Finite-size gap criteria for a 6-state chain with a matrix-product ground state

On an infinite chain with the states |0⟩, |1⟩, |2⟩, |3⟩, |4⟩, |5⟩, Ω has amplitudes ⋯A(s₁)A(s₂)⋯, where
A(0) = [[0,0,0], [1,0,0], [0,1,0]]
A(1) = [[2,0,0], [0,−1,0], [0,0,3]]
A(2) = [[0,1,0], [0,0,2], [0,0,0]]
A(3) = [[0,0,0], [0,0,0], [1,0,0]]
A(4) = [[0,1,0], [0,0,−3], [0,0,0]]
A(5) = [[1,0,0], [0,−1,0], [0,0,0]]
In H = Σhᵢ, each h projects 2 adjacent sites on the kernel of their density matrix in Ω. Bound the bulk gap Δ.

All bounds are rounded outwards (lower ones down, upper ones up). The percentage width comes from the printed bounds.

The entries of A(s₁)A(s₂) give the 2-site states that occur in Ω:
(1,1): 4|11⟩ + 2|15⟩ + |20⟩ + |40⟩ + 2|51⟩ + |55⟩
(1,2): 2|12⟩ + 2|14⟩ − |21⟩ − |25⟩ − |41⟩ − |45⟩ + |52⟩ + |54⟩
(1,3): 2|22⟩ − 3|24⟩ + 2|42⟩ − 3|44⟩
(2,1): 2|01⟩ + |05⟩ − |10⟩ + 2|23⟩ − 3|43⟩ − |50⟩
(2,2): |02⟩ + |04⟩ + |11⟩ + |15⟩ + 2|20⟩ − 3|40⟩ + |51⟩ + |55⟩
(2,3): −2|12⟩ + 3|14⟩ + 6|21⟩ − 9|41⟩ − 2|52⟩ + 3|54⟩
(3,1): |00⟩ + 3|13⟩ + 2|31⟩ + |35⟩
(3,2): −|01⟩ − |05⟩ + 3|10⟩ + |32⟩ + |34⟩
(3,3): 2|02⟩ − 3|04⟩ + 9|11⟩
They span 9 of 36 dimensions. Products of length 2 span all 3×3 matrices and 3 sites have exactly 9 zero-energy states. So on any longer stretch those differ only by their end indices, and Ω is the infinite chain's only one. The range of h is the orthogonal complement, spanned by these vectors:
|03⟩; |30⟩; |33⟩; |53⟩
|00⟩ − |35⟩; |00⟩ − |13⟩ + |31⟩; |00⟩ − |31⟩ + |35⟩
|32⟩ − |34⟩; |01⟩ − |05⟩ + |50⟩; |01⟩ − |23⟩ + |32⟩; |05⟩ + |32⟩ + |50⟩; |23⟩ + |43⟩ − |50⟩; |05⟩ + |10⟩ − |32⟩ − |34⟩
|15⟩ − |51⟩; |15⟩ − 2|20⟩ − |40⟩ + |51⟩ − |55⟩; |20⟩ + |51⟩ − 3|55⟩; 3|04⟩ + |11⟩ − |15⟩ − |20⟩ − |55⟩; 3|02⟩ − |04⟩ − |11⟩ + |15⟩ + |40⟩ + |55⟩
|25⟩ − |45⟩; |12⟩ + |25⟩ − |52⟩; |14⟩ + |21⟩ + |41⟩; |14⟩ + |25⟩ − |54⟩; |12⟩ + |21⟩ − |25⟩ − |45⟩ − |52⟩ − 2|54⟩; |12⟩ − |14⟩ + |21⟩ + |25⟩ + |45⟩ + 2|52⟩ + |54⟩
|22⟩ − |42⟩; |24⟩ − |44⟩; 2|22⟩ + |24⟩ + |42⟩ + |44⟩

H² is H plus anticommutators, and only those of overlapping terms can be negative. Projectors obey {h₁,h₂} ≥ −c(h₁ + h₂), where c² is the largest eigenvalue x < 1 of h₁h₂. Its distinct blocks with such an x above 0:
On the 18 states connected to |000⟩ h₁ and h₂ have ranks 15 and 15; (x − 1)¹²(2822400x³ − 911689x² + 71624x − 324) = 0; x = 0.197
On the 30 states connected to |001⟩ h₁ and h₂ have ranks 23 and 23; x = 0.321
On the 42 states connected to |002⟩ h₁ and h₂ have ranks 31 and 31; x = 0.403
On the 7 states connected to |003⟩ h₁ and h₂ have ranks 6 and 6; (25x − 4)(x − 1)⁵ = 0; x = 4/25
On the 44 states connected to |012⟩ h₁ and h₂ have ranks 31 and 31; x = 0.732
On the 36 states connected to |022⟩ h₁ and h₂ have ranks 25 and 25; x = 0.825
On the 24 states connected to |122⟩ h₁ and h₂ have ranks 18 and 18; x = 0.594
On the 8 states connected to |222⟩ h₁ and h₂ have ranks 6 and 6; (26x − 1)(x − 1)⁴ = 0; x = 1/26
So c ≤ 0.909: H² ≥ (1 − 2c)H has coefficient −0.818 and fails.

Finite-size criteria. Let εₘ be the least nonzero level of m consecutive terms. Here ε₃ ≥ 0.0769, so for weights wⱼ the translates of (Σwⱼhⱼ)² sum to at least ε₃(Σwⱼ)²H/3, by Cauchy–Schwarz. That sum counts the products of terms n apart with weight qₙ = Σwⱼwⱼ₊ₙ. Compared with q₁H², it lacks only products of commuting terms, which are ≥ 0, and h² = h bounds its excess.
Knabe's flat weights: w = (1, 1, 1), q = (3, 2, 1), so 2H² + H ≥ (3²/3)·0.0769H, which is empty unless ε₃ > 1/3.
Gosset and Mozgunov's j(m + 1 − j): w = (3, 4, 3), q = (34, 24, 9), so 24H² + 10H ≥ (10²/3)·0.0769H, which is empty unless ε₃ > 3/10.

The transfer map E(X) = ΣA(s)XA(s)ᵀ is [[5,2,0], [1,2,13], [1,1,9]] on X₁₁,X₂₂,X₃₃, [[−3,−1], [1,−3]] on X₁₂,X₂₃ (likewise transposed) and 6 on X₁₃ (likewise transposed). From (x − 6)²(x − 11)(x² + 6x + 10)²(x² − 5x + 3) = 0 its top eigenvalue is λ = 11, with left eigenvector L = diag(5, 4, 26) and right R = diag(1, 3, 2). The next in modulus is 6, so the correlation length is 1.65.

One site has density matrix [[82,0,0,0,0,0], [0,500,0,0,0,22], [0,0,47,0,−33,0], [0,0,0,26,0,0], [0,0,−33,0,87,0], [0,22,0,0,0,17]]/759. A single mode Σₓe^(ikx)(Oₓ − ⟨O⟩)Ω is orthogonal to Ω, so Δ is at most its energy f/S, where f and S are the Fourier sums over all x of ⟨O₀†HOₓ⟩ and of the connected Cₓ = ⟨O₀†Oₓ⟩. Cₓ and S come from unrounded values. The 9 best distinct bounds from the |s⟩⟨t|, with k the best multiple of π/2 or π/3 for each O:
O | ⟨O⟩ | C₀, C₁, C₂ | f | k | S | Δ ≤
|0⟩⟨3| | 0 | 26/759, 0, −26/91839 | 0.03677 + 0.01143 cos k | π | 42/1265 | 0.764
|1⟩⟨0| | 0 | 82/759, −2/69, 0.00947 | 0.0980 − 0.000453 cos k | π | 146/759 | 0.512
|1⟩⟨1| | 500/759 | 0.225, 0.0815, 0.0129 | 0.2168 + 0.06386 cos k | 0 | 0.4261 | 0.659
|1⟩⟨2| | 0 | 47/759, −42/2783, 94/30613 | 0.0613 − 0.000657 cos k | π | 0.0989 | 0.627
|1⟩⟨3| | 0 | 26/759, 52/2783, 0.0102 | 0.0149 + 0.00273 cos k | 0 | 442/3795 | 0.152
|1⟩⟨4| | 0 | 29/253, −82/2783, 0.00960 | 0.10697 + 0.0012721 cos k | π | 0.20024 | 0.528
|3⟩⟨1| | 0 | 500/759, 52/2783, 0.0102 | 0.781 − (367/966) cos k | 0 | 0.741 | 0.542
|3⟩⟨3| | 26/759 | 0.0331, −0.00117, −0.00117 | 0.03847 − (52/2783) cos k | 0 | 0.02672 | 0.741
|4⟩⟨1| | 0 | 500/759, −82/2783, 0.00960 | 0.748 + 0.237 cos k | π | 0.744 | 0.687
Optimizing a plane wave of one tensor B that replaces the A's on 1, 2 sites (45, 270 parameters, 0.2 s) gives Δ ≤ 0.101, 0.0823 at k = 0.

The lower bounds from each length follow, but no length makes a finite-size criterion positive. A semidefinite program also finds a γ for which H² − γH splits into positive m-term pieces and positive distant products, so Δ ≥ γ.
m | largest matrix | εₘ ≥ | unknowns in the program | γ | seconds
2 | 44 | 0.0914 | 73 | fails (≈ −0.18) | 0.1
3 | 232 | 0.0769 | 3229 | 0.0198 | 20

So 0.0198 ≤ Δ ≤ 0.0823, a width of 76% of the upper bound.